Keeping one direction of a positive remainder for a well between two plateaus

A particle on the line has H = −d²/dx² + V with V = −(1/2) tanh³x + 12 tanh²x + (1/2) tanh x (ħ²/2m = 1). E₀ is its lowest energy. Compare V with a solvable potential, then improve that bound by the Cauchy–Schwarz inequality.

Bounds are rounded outwards (lower ones down, upper ones up). Percentages come from the rounded numbers as printed.

Put t = tanh x ∈ (−1, 1), so that t′ = 1 − t² and V = −t³/2 + 12t² + t/2, which tends to 12 on the left and 12 on the right.

With the Rosen–Morse potential V₀ = 12t², H₀ has levels eₙ = 12 − (3 − n)² while 3 − n > 0, and a continuum from 12. It has φ = sech³x at energy e₀ = 3 and a gap Δ = 5 above it. The remainder P = V − V₀ + 1/5 is nonnegative,
  V − V₀ + 1/5 = −t³/2 + t/2 + 1/5 = (t + 3/5)²(11/20 − t/2) + (1/20)(t + 1/5)² ≥ 0
and dropping it gives E₀ ≥ 3 − 1/5 = 14/5.

Keep instead P ≥ |Pφ⟩⟨Pφ|/⟨P⟩ and H₀ ≥ e₀ + Δ(1 − |φ⟩⟨φ|). Their sum exceeds e₀ by at least the lower eigenvalue δ of a 2 × 2 matrix on the span of φ and Pφ, with trace Δ + ⟨P²⟩/⟨P⟩ and determinant Δ⟨P⟩. Averaging over the normalized φ², (n + 6)⟨tⁿ⁺¹⟩ = n⟨tⁿ⁻¹⟩, so ⟨t⟩ = 0, ⟨t²⟩ = 1/7, ⟨t³⟩ = 0, ⟨t⁴⟩ = 1/21 and ⟨t⁶⟩ = 5/231. Then
  ⟨P⟩ = ⟨−t³/2 + t/2 + 1/5⟩ = 1/5
  ⟨P²⟩ = ⟨t⁶/4 − t⁴/2 − t³/5 + t²/4 + t/5 + 1/25⟩ = 5/924 − 1/42 + 1/28 + 1/25 = 331/5775
  trace = 5 + (331/5775)/(1/5) = 6106/1155 and determinant = 1
so E₀ ≥ 14/5 + δ = 14/5 + 3053/1155 − √((3053/1155)² − 1) > 2.99645. From above, φ itself gives E₀ ≤ 14/5 + 1/5 = 3.

Take ψ = (1 − t/15)φ with φ = sech³x, so that ψ′/φ = 4t²/15 − 3t − 1/15. With ⟨t⁵⟩ = 0 as well,
  norm = ⟨t²/225 − 2t/15 + 1⟩ = 1/1575 + 1 = 1576/1575
  kinetic = ⟨16t⁴/225 − 8t³/5 + 2017t²/225 + 2t/5 + 1/225⟩ = 16/4725 + 2017/1575 + 1/225 = 6088/4725
  potential = ⟨−t⁵/450 + 3t⁴/25 − 472t³/225 + 179t²/15 + t/2⟩ = 1/175 + 179/105 = 898/525
and E₀ ≤ (6088/4725 + 898/525)/(1576/1575) = 7085/2364 < 2.99704.

So 2.99645 ≤ E₀ ≤ 2.99704, a gap of 0.020% of the zero-point energy (3.00). Numerically (uncertified) E₀ ≈ 2.997025. On the same scale the lower bounds 2.80000 and 2.99645 miss it by 6.6% and 0.019%, and the upper bounds 3.00000 and 2.99704 by 0.099% and 0.00050%. The projection recovers 99.7% of what dropping P lost.